Two-dimensional H₂⁺ at a bond length of 1.5, odd in z: bounding the mean inverse distance from a nucleus from both sides by a moment bootstrap

An electron moves in the xz plane around two fixed nuclei on the z axis: A, of charge 1, at z = −0.75, and B, of charge 1, at z = 0.75. Its distances are a from A and b from B. E is the lowest level that is odd in z. In atomic units, without the constant Coulomb energy between A and B,
  H = −∇²/2 + V, with V = −1/a − 1/b.
Take it as known from a trial state that E ≤ −2.31016. The trial state's other means are not bounds, however. The task is to bound the mean inverse distance from a nucleus in the exact state, without a basis set.

The configurations are |a − b| ≤ 1.5 ≤ a + b. Let c = (a² + b² − 2.25)/(2ab), the cosine of the angle between the directions to A and B. Also z = (a² − b²)/3. The lowest state is unique and has no nodes beyond those that its symmetry forces, so it is χ times a function of a and b that is symmetric in a and b, where χ = z. As ∇²χ = 0, ∇²(χf) = χΔf, where Δf = ∇²f + 2∇χ·∇f/χ. Then
  |∇a|² = 1, |∇b|² = 1, ∇a·∇b = c, Δa = 3/(2az) + 3/a, Δb = 3/b − 3/(2bz).
The quantity to bound is the mean of O = 1/(2a) + 1/(2b). In the trial state, which comes from a large variational calculation, this mean is about 2.51 (computed).

Let ψ be the lowest state, ⟨X⟩ the mean of X with weight |ψ|², and g = ∇ ln(ψ/χ). For any function f, ⟨f(H − E)⟩ = 0, which after integrating by parts reads
  ⟨f|g|²/2 + f(V − E) − Δf/4⟩ = 0.
For any vector field Y, integrating by parts gives
  ⟨Y·g + div Y/2⟩ = 0,
where div includes the weight |χ|², so that div(h∇v) = ∇h·∇v + hΔv. Here Y and ∇f must stay bounded near the charges, have no jumps, and grow at most like a power, so that no boundary term is left. The bootstrap keeps a few of these identities, forgets that they come from a wave function, and allows any probability distribution of the configuration and of g that satisfies them. The bound is the most extreme mean of any allowed distribution. An identity that this distribution already satisfies can't improve it alone. One that it violates may not either, if other distributions tie with it. To prove a bound, add the identities with multipliers, so that f and Y become sums. Completing the square in g gives
  ⟨f(V − E) − Δf/4 + div Y/2 − |Y|²/(2f)⟩ ≤ 0, provided that f ≥ 0.
As f ≥ 0, this stays true with E raised to −2.31016. Call the function in these brackets U. Then if O + U ≥ C everywhere, ⟨O⟩ ≥ C, and if O − U ≤ C everywhere, ⟨O⟩ ≤ C. “Proved” means that this was verified rigorously for all configurations by Bernstein subdivision. Proved bounds are rounded outwards. Limits are for ε → 0⁺, and a vanishing probability can still add to a mean that is large there. The distributions are rounded, so they meet even the kept identities only to within about 3% of their terms.

Each round scans a list of 16 simple identities for single additions, taking each f with its matching Y. It also looks for groups, by adding all the identities up to some degree and, if they gain, dropping the least useful in turn. It sets aside additions that gain too little, are numerically doubtful, or would bring more than 6 new identities or 14 in all. Of the rest it keeps the one with the largest estimate of ln(old gap/new gap)/(n + 1), even if another has a better bound. Here n is the number of identities added, and the gap is to the trial state's mean of O. Any other additions shown are picked afterwards, and only if their bounds are worse and don't nearly tie. The tests on the distributions also come afterwards, and play no part in the choice.

First the lower bound. Start with (1) and (2):
  (1) f = 1: ⟨|g|²⟩/2 − ⟨1/a⟩ − ⟨1/b⟩ − E = 0.
  (2) Y = ∇a + ∇b: ⟨∇a·g⟩ + ⟨∇b·g⟩ + 3⟨1/(az)⟩/4 − 3⟨1/(bz)⟩/4 + 3⟨1/a⟩/2 + 3⟨1/b⟩/2 = 0.
With f = 0.6 and Y = 0.2∇a + 0.2∇b, ⟨O⟩ ≥ 1.25 is proved.
The allowed distribution with the smallest ⟨O⟩ is about this one (computed), which no wave function has:
  probability 1 at a = 1/ε + 1.5, b = 1/ε (far away, on the axis, on the side of B), with g = −0.333∇a − 0.333∇b
  probability 2.5ε at a = 1.5 + ε, b = ε (at B), with g = −0.333∇a − 0.333∇b

Round 1. Some of the candidate identities, tested on this distribution with E = −2.31016:
  (3) f = a + b: ⟨(a + b)|g|²⟩/2 − 3⟨1/(az)⟩/8 + 3⟨1/(bz)⟩/8 − 3⟨1/a⟩/4 − 3⟨1/b⟩/4 − 2 − ⟨a/b⟩ − ⟨b/a⟩ − E⟨a + b⟩ = 0.
    Here the left side tends to +∞.
  (4) Y = a∇b + b∇a: ⟨b∇a·g⟩ + ⟨a∇b·g⟩ − 3⟨a/(bz)⟩/4 + 3⟨b/(az)⟩/4 + 3⟨a/b⟩/2 + 3⟨b/a⟩/2 + ⟨c⟩ = 0.
    Here the left side tends to −∞.
  (5) f = a³ + b³: ⟨(a³ + b³)|g|²⟩/2 − 9⟨a/z⟩/8 + 9⟨b/z⟩/8 − 15⟨a⟩/4 − 15⟨b⟩/4 − ⟨a³/b⟩ − ⟨a²⟩ − ⟨b³/a⟩ − ⟨b²⟩ − E⟨a³ + b³⟩ = 0.
    Here the left side tends to +∞.
  (6) Y = a³∇b + b³∇a: ⟨b³∇a·g⟩ + ⟨a³∇b·g⟩ − 3⟨a³/(bz)⟩/4 + 3⟨b³/(az)⟩/4 + 3⟨a³/b⟩/2 + 3⟨b³/a⟩/2 + 3⟨a²c⟩/2 + 3⟨b²c⟩/2 = 0.
    Here the left side tends to −∞.
  (7) Y = a³∇a + b³∇b: ⟨a³∇a·g⟩ + ⟨b³∇b·g⟩ + 3⟨a²/z⟩/4 − 3⟨b²/z⟩/4 + 3⟨a²⟩ + 3⟨b²⟩ = 0.
    Here the left side tends to −∞.
Adding identities to those kept so far would give (computed):
  (3) and (4): ⟨O⟩ ≥ 2.14
  (5), (6) and (7): ⟨O⟩ ≥ 2.00
Keep (3) and (4). Leaving one of them out would give, for example (computed):
  (3) alone: ⟨O⟩ ≥ 1.88
With f = 1.03 + 0.5a + 0.5b and Y = (2.1 + 0.5b)∇a + (2.1 + 0.5a)∇b, ⟨O⟩ ≥ 2.13 is proved.
The allowed distribution with the smallest ⟨O⟩ is about this one (computed), which no wave function has:
  probability 0.67 at a = 1.97, b = 0.47 (on the axis, on the side of B), with g = −1.04∇a − 1.37∇b
  probability 0.33 at a = 1.355, b = 0.145 (between A and B, on the side of B), with g = −1.22∇a − 1.56∇b

Round 2. Some of the candidate identities, tested on this distribution with E = −2.31016:
  (8) f = ab: ⟨ab|g|²⟩/2 + 3⟨a/(bz)⟩/8 − 3⟨b/(az)⟩/8 − 3⟨a/b⟩/4 − 3⟨b/a⟩/4 − ⟨a⟩ − ⟨b⟩ − ⟨c⟩/2 − E⟨ab⟩ = 0.
    Here the left side is 1.81 + 2.77 − 0.07 − 4.42 − 0.15 − 1.77 − 0.36 − 0.17 + 1.58 ≈ −0.78.
  (9) Y = ab∇a + ab∇b: ⟨ab∇a·g⟩ + ⟨ab∇b·g⟩ − 3⟨a/z⟩/4 + 3⟨b/z⟩/4 + ⟨a(4 + c)⟩/2 + ⟨b(4 + c)⟩/2 = 0.
    Here the left side is −1.47 − 1.52 − 1.37 + 0.25 + 3.97 + 0.86 ≈ 0.72.
  (10) Y = a∇a + b∇b: ⟨a∇a·g⟩ + ⟨b∇b·g⟩ + 4 = 0.
    Here the left side is −3.03 − 0.78 + 4.00 ≈ 0.19.
  (11) f = a² + b²: ⟨(a² + b²)|g|²⟩/2 − 4 − ⟨a²/b⟩ − ⟨a⟩ − ⟨b²/a⟩ − ⟨b⟩ − E⟨a² + b²⟩ = 0.
    Here the left side is 8.02 − 4.00 − 9.71 − 1.77 − 0.08 − 0.36 + 7.76 ≈ −0.14.
  (12) Y = a²∇b + b²∇a: ⟨b²∇a·g⟩ + ⟨a²∇b·g⟩ − 3⟨a²/(bz)⟩/4 + 3⟨b²/(az)⟩/4 + 3⟨a²/b⟩/2 + 3⟨b²/a⟩/2 + ⟨ac⟩ + ⟨bc⟩ = 0.
    Here the left side is −0.4 − 6.5 − 8.6 + 0.05 + 14.6 + 0.1 + 0.9 + 0.3 ≈ 0.5.
  (13) Y = a²∇a + b²∇b: ⟨a²∇a·g⟩ + ⟨b²∇b·g⟩ + 3⟨a/z⟩/4 − 3⟨b/z⟩/4 + 5⟨a⟩/2 + 5⟨b⟩/2 = 0.
    Here the left side is −6.06 − 0.36 + 1.37 − 0.25 + 4.42 + 0.91 ≈ 0.03.
Adding identities to those kept so far would give (computed):
  (8) and (9): no gain (meaning under about 1% of what is left to gain)
  (10): ⟨O⟩ ≥ 2.26
  (11), (12) and (13): ⟨O⟩ ≥ 2.23
Keep (10). With f = −0.053 + 0.8a + 0.8b and Y = (0.35 + 0.8a + 0.9b)∇a + (0.35 + 0.9a + 0.8b)∇b, ⟨O⟩ ≥ 2.25 is proved.
The allowed distribution with the smallest ⟨O⟩ is about this one (computed), which no wave function has:
  probability 0.37 at a = 2.16, b = 0.66 (on the axis, on the side of B), with g = −1.21∇a − 1.28∇b
  probability 0.35 at a = 1.305, b = 0.195 (between A and B, on the side of B), with g = −1.37∇a − 1.47∇b
  probability 0.28 at a = 1.68, b = 0.18 (on the axis, on the side of B), with g = −1.29∇a − 1.4∇b

Round 3. Some of the candidate identities, tested on this distribution with E = −2.31016:
  (5) as above.
    Here the left side is 16.7 − 2.1 + 0.4 − 6.5 − 1.4 − 17.0 − 3.1 − 0.05 − 0.2 + 13.7 ≈ 0.5.
  (6) as above.
    Here the left side is −0.3 − 12.9 − 14.3 + 0.03 + 25.5 + 0.08 + 2.9 + 0.2 ≈ 1.2.
  (7) as above.
    Here the left side is −12.8 − 0.3 + 2.4 − 0.1 + 9.3 + 0.6 ≈ −0.9.
  (11) as above.
    Here the left side is 8.7 − 4.0 − 10.1 − 1.7 − 0.09 − 0.4 + 7.6 ≈ 0.01.
  (12) as above.
    Here the left side is −0.4 − 6.5 − 9.1 + 0.06 + 15.1 + 0.1 + 0.8 + 0.2 ≈ 0.3.
  (13) as above.
    Here the left side is −6.36 − 0.43 + 1.42 − 0.26 + 4.32 + 0.91 ≈ −0.40.
Adding identities to those kept so far would give (computed):
  (5), (6) and (7): ⟨O⟩ ≥ 2.401
  (11), (12) and (13): ⟨O⟩ ≥ 2.460
Keep (11), (12) and (13). Leaving one of them out would give, for example (computed):
  (11) and (12) alone: ⟨O⟩ ≥ 2.307
  (11) and (13) alone: ⟨O⟩ ≥ 2.311
With f = −0.1857 + 1.19a + 1.19b + 0.03a² + 0.03b² and Y = (0.709 + 1.62a + 0.94b − 0.3a² + 0.36b²)∇a + (0.709 + 0.94a + 1.62b + 0.36a² − 0.3b²)∇b, ⟨O⟩ ≥ 2.458 is proved.
The allowed distribution with the smallest ⟨O⟩ is about this one (computed), which no wave function has:
  probability 0.502 at a = 1.48, b = 0.16 (on the side of B), with g = −1.42∇a − 1.71∇b
  probability 0.44 at a = 2.02, b = 0.69 (on the side of B), with g = −1.13∇a − 1.59∇b
  probability 0.058 at a = 0.9, b = 0.6 (between A and B, on the side of B), with g = −1.6∇a − 1.66∇b
  probability 0.48ε at a = 1.5 + ε, b = ε (at B), with g = −1.48∇a − 1.76∇b
  probability 0.023ε² at a = 1/ε + 1.5, b = 1/ε (far away, on the axis, on the side of B), with g = −∇a − ∇b

Round 4. Some of the candidate identities, tested on this distribution with E = −2.31016:
  (8) as above.
    Here the left side is 2.40 + 3.39 − 0.17 − 5.05 − 0.18 − 1.68 − 0.42 − 0.14 + 1.82 ≈ −0.03.
  (9) as above.
    Here the left side is −1.70 − 1.79 − 1.59 + 0.45 + 3.68 + 0.94 ≈ −0.01.
  (5) as above.
    Here the left side tends to +∞.
  (6) as above.
    Here the left side tends to −∞.
  (14) f = a²b + ab²: ⟨(a²b + ab²)|g|²⟩/2 + 3⟨a²/(bz)⟩/8 + 3⟨a/z⟩/4 − 3⟨b²/(az)⟩/8 − 3⟨b/z⟩/4 − 3⟨a²/b⟩/4 − ⟨a(2 + c)⟩ − 3⟨b²/a⟩/4 − ⟨b(2 + c)⟩ − ⟨a²⟩ − 2⟨ab⟩ − ⟨b²⟩ − E⟨a²b + ab²⟩ = 0.
    Here the left side tends to +∞.
  (15) Y = a²b∇b + ab²∇a: ⟨ab²∇a·g⟩ + ⟨a²b∇b·g⟩ − 3⟨a²/z⟩/4 + 3⟨b²/z⟩/4 + 2⟨a²⟩ + 2⟨b²⟩ + 2⟨abc⟩ = 0.
    Here the left side tends to −∞.
  (16) Y = a²b∇a + ab²∇b: ⟨a²b∇a·g⟩ + ⟨ab²∇b·g⟩ + 5⟨ab⟩ + ⟨a²c⟩/2 + ⟨b²c⟩/2 = 0.
    Here the left side tends to −∞.
  (7) as above.
    Here the left side tends to −∞.
Adding identities to those kept so far would give (computed):
  (8) and (9): ⟨O⟩ ≥ 2.460
  (14), (15) and (16): ⟨O⟩ ≥ 2.477
  (5), (6) and (7): ⟨O⟩ ≥ 2.486
  (9): no gain
Keep (5), (6) and (7). Leaving one of them out would give, for example (computed):
  (5) and (6) alone: ⟨O⟩ ≥ 2.464
  (5) and (7) alone: ⟨O⟩ ≥ 2.483
With f = 0.5729 + 1.787a + 1.787b − 0.54a² − 0.54b² + 0.11a³ + 0.11b³ and Y = (2.636 + 1.66a + 0.56b − 1.17a² + 0.7b² + 0.24a³ − 0.1b³)∇a + (2.636 + 0.56a + 1.66b + 0.7a² − 1.17b² − 0.1a³ + 0.24b³)∇b, ⟨O⟩ ≥ 2.485 is proved.

Now the upper bound. Start with (1) and (2).
With f = 0.5 and Y = 2∇a + 2∇b, ⟨O⟩ ≤ 14.9 is proved.

Round 1. Adding identities to those kept so far would give (computed):
  (3) and (4): ⟨O⟩ ≤ 3.5
  (5), (6) and (7): ⟨O⟩ ≤ 4.8
  (11), (12) and (13): ⟨O⟩ ≤ 3.9
  (8) and (9): ⟨O⟩ ≤ 9.8
Keep (3) and (4). Leaving one of them out would give, for example (computed):
  (3) alone: ⟨O⟩ ≤ 9.4
With f = 0.37 + 0.85a + 0.85b and Y = (2.4 + 1.6b)∇a + (2.4 + 1.6a)∇b, ⟨O⟩ ≤ 3.47 is proved.
The allowed distribution with the largest ⟨O⟩ is about this one (computed), which no wave function has:
  probability 0.62 at a = 1.83, b = 0.33 (on the axis, on the side of B), with g = −1.33∇a − 2.42∇b
  probability 0.38 at a = 1.415, b = 0.085 (between A and B, on the side of B), with g = −1.54∇a − 2.84∇b

Round 2. Some of the candidate identities, tested on this distribution with E = −2.31016:
  (8) as above.
    Here the left side is 2.67 + 4.76 − 0.05 − 7.32 − 0.10 − 1.67 − 0.24 − 0.12 + 0.97 ≈ −1.10.
  (9) as above.
    Here the left side is −1.34 − 1.46 − 1.39 + 0.18 + 3.64 + 0.56 ≈ 0.19.
  (10) as above.
    Here the left side is −3.56 − 0.81 + 4.00 ≈ −0.37.
Adding identities to those kept so far would give (computed):
  (8) and (9): no gain
  (10): ⟨O⟩ ≤ 3.17
Keep (10). With f = 1.53 + 0.2a + 0.2b and Y = (3.9 − a + 0.6b)∇a + (3.9 + 0.6a − b)∇b, ⟨O⟩ ≤ 3.2 is proved.
The allowed distribution with the largest ⟨O⟩ is about this one (computed), which no wave function has:
  probability 0.67 at a = 1.8, b = 0.36 (on the side of B), with g = −1.18∇a − 2.35∇b
  probability 0.33 at a = 1.415, b = 0.085 (between A and B, on the side of B), with g = −1.39∇a − 2.55∇b
  probability 0.013ε at a = 1/ε + 1.5, b = 1/ε (far away, on the axis, on the side of B), with g = ∇a + ∇b

Round 3. Some of the candidate identities, tested on this distribution with E = −2.31016:
  (5) as above.
    Here the left side tends to +∞.
  (6) as above.
    Here the left side tends to +∞.
  (7) as above.
    Here the left side tends to +∞.
  (11) as above.
    Here the left side tends to +∞.
  (12) as above.
    Here the left side tends to +∞.
  (13) as above.
    Here the left side tends to +∞.
  (8) as above.
    Here the left side tends to +∞.
  (9) as above.
    Here the left side tends to +∞.
  (14) as above.
    Here the left side tends to +∞.
  (15) as above.
    Here the left side tends to +∞.
  (16) as above.
    Here the left side tends to +∞.
Adding identities to those kept so far would give (computed):
  (5), (6) and (7): ⟨O⟩ ≤ 2.98
  (11), (12) and (13): ⟨O⟩ ≤ 2.96
  (8) and (9): ⟨O⟩ ≤ 3.14
  (14), (15) and (16): ⟨O⟩ ≤ 3.09
Keep (11), (12) and (13). Leaving one of them out would give, for example (computed):
  (11) and (12) alone: ⟨O⟩ ≤ 3.12
  (11) and (13) alone: ⟨O⟩ ≤ 2.97
With f = 2.56 − 1.16a − 1.16b + 0.29a² + 0.29b² and Y = (4.49 − 2.8a − 0.78b + 0.6a² + 0.02b²)∇a + (4.49 − 0.78a − 2.8b + 0.02a² + 0.6b²)∇b, ⟨O⟩ ≤ 2.98 is proved.
The allowed distribution with the largest ⟨O⟩ is about this one (computed), which no wave function has:
  probability 0.45 at a = 1.84, b = 0.34 (on the axis, on the side of B), with g = −1.06∇a − 2.14∇b
  probability 0.3 at a = 1.433, b = 0.719 (on the side of B), with g = −1.43∇a − 2.11∇b
  probability 0.25 at a = 1.43, b = 0.07 (between A and B, on the side of B), with g = −1.17∇a − 2.28∇b
  probability 0.071ε² at a = 1/ε + 1.5, b = 1/ε (far away, on the axis, on the side of B), with g = −1.07∇a − 1.07∇b

Round 4. Some of the candidate identities, tested on this distribution with E = −2.31016:
  (9) as above.
    Here the left side is −1.57 − 1.80 − 1.59 + 0.44 + 3.50 + 0.86 ≈ −0.16.
  (8) as above.
    Here the left side is 2.77 + 4.09 − 0.15 − 6.11 − 0.18 − 1.62 − 0.39 − 0.12 + 1.59 ≈ −0.12.
  (5) as above.
    Here the left side tends to +∞.
  (7) as above.
    Here the left side tends to −∞.
  (6) as above.
    Here the left side tends to −∞.
  (14) as above.
    Here the left side tends to +∞.
  (15) as above.
    Here the left side tends to −∞.
  (16) as above.
    Here the left side tends to −∞.
Adding identities to those kept so far would give (computed):
  (9): ⟨O⟩ ≤ 2.95
  (8) and (9): ⟨O⟩ ≤ 2.93
  (5), (6) and (7): ⟨O⟩ ≤ 2.76
  (14), (15) and (16): ⟨O⟩ ≤ 2.84
Keep (5), (6) and (7). Leaving one of them out would give, for example (computed):
  (5) and (7) alone: ⟨O⟩ ≤ 2.77
With f = 3.8 − 0.69a − 0.69b − 0.26a² − 0.26b² + 0.12a³ + 0.12b³ and Y = (7.44 − 3.5a − 3.4b + 0.4a² + 2b² + 0.06a³ − 0.3b³)∇a + (7.44 − 3.4a − 3.5b + 2a² + 0.4b² − 0.3a³ + 0.06b³)∇b, ⟨O⟩ ≤ 2.78 is proved.

Together, 2.485 ≤ ⟨O⟩ ≤ 2.78.